The order of the low levels of B₃¹³⁺ (isosceles triangle with apex angle 120°, R = 0.6 bohr)

Two electrons move in the continuum around fixed nuclei: B(1) and B(3) are each a distance R from B(2), at an angle of 120°, where R = 0.6. In atomic units Ĥ = h₁ + h₂ + 1/r₁₂, with h = −∇²/2 − 5/r_B(1) − 5/r_B(2) − 5/r_B(3). Energies omit the nuclear repulsion, 2·25/0.6 + 25/1.0392 ≈ 107.390. The point group is C2v, with B(1) at (0, 0.52, −0.10), B(2) at (0, 0, 0.20) and B(3) at (0, −0.52, −0.10). Levels are numbered 1¹A₁, 2¹A₁, … in each sector. How much of their order can be proved?

Bounds are rounded outwards (lower ones down, upper ones up). Gaps come from the printed numbers.

The states of h below −5.57 are counted by the eigenvalues above 1 of its Birman–Schwinger kernel. Expanding that in 1950 Sturmians, with a bound on the rest, shows that eigenvalue number 29 is at most 0.974, so there are only 28: 12×a₁ + 7×b₂ + 6×b₁ + 3×a₂. Gaussian orbitals |i⟩ approximate those, and 3×b₁ + 3×b₂ + 5×a₁ + a₂ more allow for correlation. Bounds on their residuals prove h ≥ Σ eᵢ|i⟩⟨i| − 5.57(1 − P), where P projects on all 40. These are the main ones used below, with their radius about the centre of charge, their mean inverse distance from each kind of centre (which shows where they sit) and their e:

orbital | √⟨r²⟩ | ⟨1/r_B(1)⟩ | ⟨1/r_B(2)⟩ | e
1a₁ | 0.403 | 2.10 | 4.25 | −30.381
1b₂ | 0.581 | 3.15 | 1.79 | −25.326
2a₁ | 0.567 | 2.71 | 3.08 | −22.413
1b₁ | 0.650 | 1.46 | 1.90 | −15.842
3a₁ | 0.68 | 1.64 | 1.77 | −15.260
4a₁ | 0.90 | 1.26 | 1.50 | −12.541

Without repulsion a configuration has its bare energy, the sum of its e. A state with an electron outside P is only known to lie above −30.381 − 5.57 = −35.951, a ceiling on every bound from these orbitals. Bazley's projection restores part of the repulsion: by Cauchy–Schwarz, 1/r₁₂ is at least the operator that is (Q r₁₂ Q)⁻¹ on a set Q of configurations and 0 elsewhere, so that replacement lowers every level. Here Q holds all 1600 products, and the true Ĥ in the same space gives upper bounds (28 s). Each gap is relative to the level's distance below the one-electron ion at −30.367.

level | leading configuration (uncertified) | its bare energy | lower | upper | gap
1¹A₁ | (1a₁)² 98% | −30.381 − 30.381 = −60.762 | −58.354 | −58.180 | 0.63%
1³B₂ | 1a₁ 1b₂ over 99% | −30.381 − 25.326 = −55.707 | −54.282 | −54.244 | 0.16%
1¹B₂ | 1a₁ 1b₂ 99% | −30.381 − 25.326 = −55.707 | −53.542 | −53.405 | 0.59%
1³A₁ | 1a₁ 2a₁ over 99% | −30.381 − 22.413 = −52.794 | −51.216 | −51.160 | 0.27%
2¹A₁ | 1a₁ 2a₁ 85% | −30.381 − 22.413 = −52.794 | −50.565 | −50.353 | 1.1%
3¹A₁ | (1b₂)² 85% | −25.326 − 25.326 = −50.652 | −48.511 | −48.285 | 1.3%
2³B₂ | 1b₂ 2a₁ over 99% | −25.326 − 22.413 = −47.739 | −46.492 | −46.449 | 0.27%
2¹B₂ | 1b₂ 2a₁ 97% | −25.326 − 22.413 = −47.739 | −45.309 | −45.031 | 1.9%
1³B₁ | 1a₁ 1b₁ over 99% | −30.381 − 15.842 = −46.223 | −44.718 | −44.675 | 0.30%
1¹B₁ | 1a₁ 1b₁ 99% | −30.381 − 15.842 = −46.223 | −44.458 | −44.354 | 0.74%
2³A₁ | 1a₁ 3a₁ over 99% | −30.381 − 15.260 = −45.641 | −44.165 | −44.113 | 0.38%
4¹A₁ | 1a₁ 3a₁ 97% | −30.381 − 15.260 = −45.641 | −43.935 | −43.821 | 0.85%
5¹A₁ | (2a₁)² 95% | −22.413 − 22.413 = −44.826 | −42.912 | −42.703 | 1.7%
3³A₁ | 1a₁ 4a₁ over 99% | −30.381 − 12.541 = −42.922 | −41.722 | −41.687 | 0.31%

The same calculation puts every other level at −41.615 or above, so exactly 8·1 + 6·3 = 26 states lie lower, counting each level's spin and spatial degeneracy. The proved order is 1¹A₁ < 1³B₂ < 1¹B₂ < 1³A₁ < 2¹A₁ < 3¹A₁ < 2³B₂ < 2¹B₂ < 1³B₁ < 1¹B₁ < 2³A₁ < 4¹A₁ < 5¹A₁ < 3³A₁.

Separate Temple–Lehmann bounds with correlated Gaussians narrow 1¹A₁ to [−58.188083, −58.187950], 1³B₂ to [−54.246619, −54.246506], 1¹B₂ to [−53.412251, −53.412095], 2¹A₁ to [−50.36471, −50.36418] and 3¹A₁ to [−48.29898, −48.29815].

Where one configuration makes up at least half of both a triplet and a singlet of the same symmetry, the best of these enclosures test Hund's rule. The means are those of the pure configuration in each spin:

configuration | levels | ⟨r₁₂⟩ | ⟨1/r₁₂⟩ | singlet − triplet | lower level
1a₁ 1b₂ | 1³B₂, 1¹B₂ | 0.777, 0.544 | 1.46, 2.39 | [0.834255, 0.834524] | triplet
1a₁ 2a₁ | 1³A₁, 2¹A₁ | 0.694, 0.573 | 1.62, 2.71 | [0.79529, 0.85182] | triplet
1b₂ 2a₁ | 2³B₂, 2¹B₂ | 0.925, 0.527 | 1.26, 2.76 | [1.140, 1.461] | triplet
1a₁ 1b₁ | 1³B₁, 1¹B₁ | 0.747, 0.664 | 1.56, 1.94 | [0.217, 0.364] | triplet
1a₁ 3a₁ | 2³A₁, 4¹A₁ | 0.757, 0.699 | 1.54, 1.89 | [0.178, 0.344] | triplet